Diamagnetism and the Landau bound combined

(a) A particle in the plane has H = Π² + V, where Π = p − A and ħ = 2m = 1. The field curl A is B = 3r/4 + 1, and V = r⁴/2. Enclose its lowest energy E₀ over all angular momenta.
(b) As in (a), with B = 3r/4 + 2.

Bounds are rounded outwards (lower ones down, upper ones up). Gaps and percentages come from the rounded numbers as printed.

(a) As [Π₁, Π₂] = iB, Π² − B is a square. By the diamagnetic inequality also Π² ≥ div W − W² for any radial field W, with div W = W′ + W/r. Mixing them in shares θ and 1 − θ gives H ≥ U = V + θB + (1 − θ)(div W − W²).

θ = 1 has U = r⁴/2 + 3r/4 + 1, and so E₀ ≥ 1.

θ = 0 with W = r²/3 + 5r/6 has
  U = r⁴/2 + (−r⁴/9 − 5r³/9 − 25r²/36 + r + 5/3) = 7r⁴/18 − 5r³/9 − 25r²/36 + r + 5/3
  U − 5/3 = 7r⁴/18 − 5r³/9 − 25r²/36 + r = r(r − 4/3)²(7r/18 + 575/3456) + (121/384)r(r − 148/99)² ≥ 0
so E₀ ≥ 5/3 > 1.666.

θ = 1/2 with W = r²/6 + 4r/3 has
  U = r⁴/2 + (1/2)(3r/4 + 1) + (1/2)(−r⁴/36 − 4r³/9 − 16r²/9 + r/2 + 8/3) = 35r⁴/72 − 2r³/9 − 8r²/9 + 5r/8 + 11/6
  U − 9/5 = 35r⁴/72 − 2r³/9 − 8r²/9 + 5r/8 + 1/30 = r(r − 1)²(35r/72 + 3/4) + (1/8)(r − 1/2)² + 1/480 ≥ 0
so E₀ ≥ 9/5 = 1.8.

Upper bound. Take A azimuthal, of size r²/4 + r/2. Radial states see the potential 9r⁴/16 + r³/4 + r²/4. The state ψ = e^(−a²r²/2) has ⟨rⁿ⁺²⟩/⟨rⁿ⟩ = (n + 2)/(2a²) and ⟨r⟩ = √π/(2a), and kinetic energy a². So ⟨H⟩ = a² + 9/(8a⁴) + 3√π/(16a³) + 1/(4a²), which has a minimum near a = 1.22, and a = 5/4 gives E₀ ≤ 25/16 + 288/625 + 12√π/125 + 4/25 < 2.354.

So 1.800 ≤ E₀ ≤ 2.354, a gap of 29% of ⟨Π²⟩ (1.88). Numerically (uncertified) E₀ ≈ 2.3249. On the same scale the lower bounds 1.000, 1.666 and 1.800 miss it by 70%, 35% and 28%, and the upper by 1.5%.

(b) θ = 1 has U = r⁴/2 + 3r/4 + 2, and so E₀ ≥ 2.

θ = 0 with W = 3r²/10 + 4r/5 has
  U = r⁴/2 + (−9r⁴/100 − 12r³/25 − 16r²/25 + 9r/10 + 8/5) = 41r⁴/100 − 12r³/25 − 16r²/25 + 9r/10 + 8/5
  U − 8/5 = 41r⁴/100 − 12r³/25 − 16r²/25 + 9r/10 = (41/100)r²(r − 3/2)² + (3/4)r(r − 25/24)² + 331r/3840 ≥ 0
so E₀ ≥ 8/5 = 1.6.

θ = 9/10 with W = 8r/3 + 1/3 has
  U = r⁴/2 + (9/10)(3r/4 + 2) + (1/10)(−64r²/9 − 16r/9 + 47/9 + 1/(3r)) = r⁴/2 − 32r²/45 + 179r/360 + 209/90 + 1/(30r)
  r(U − 37/15) = r⁵/2 − 32r³/45 + 179r²/360 − 13r/90 + 1/30 = (r − 2/3)²[(1/30)(r − 3/2)² + r³/2 + 37r²/60] + r⁴/60 + r³/30 ≥ 0
so E₀ ≥ 37/15 > 2.466.

Upper bound. Take A azimuthal, of size r²/4 + r. Radial states see the potential 9r⁴/16 + r³/2 + r². The state ψ = e^(−a²r²/2) has ⟨rⁿ⁺²⟩/⟨rⁿ⟩ = (n + 2)/(2a²) and ⟨r⟩ = √π/(2a), and kinetic energy a². So ⟨H⟩ = a² + 9/(8a⁴) + 3√π/(8a³) + 1/a², which has a minimum near a = 1.32, and a = 4/3 gives E₀ ≤ 16/9 + 729/2048 + 81√π/512 + 9/16 < 2.977.

So 2.466 ≤ E₀ ≤ 2.977, a gap of 19% of ⟨Π²⟩ (2.64). Numerically (uncertified) E₀ ≈ 2.9625. On the same scale the lower bounds 2.000, 1.600 and 2.466 miss it by 36%, 52% and 19%, and the upper by 0.55%.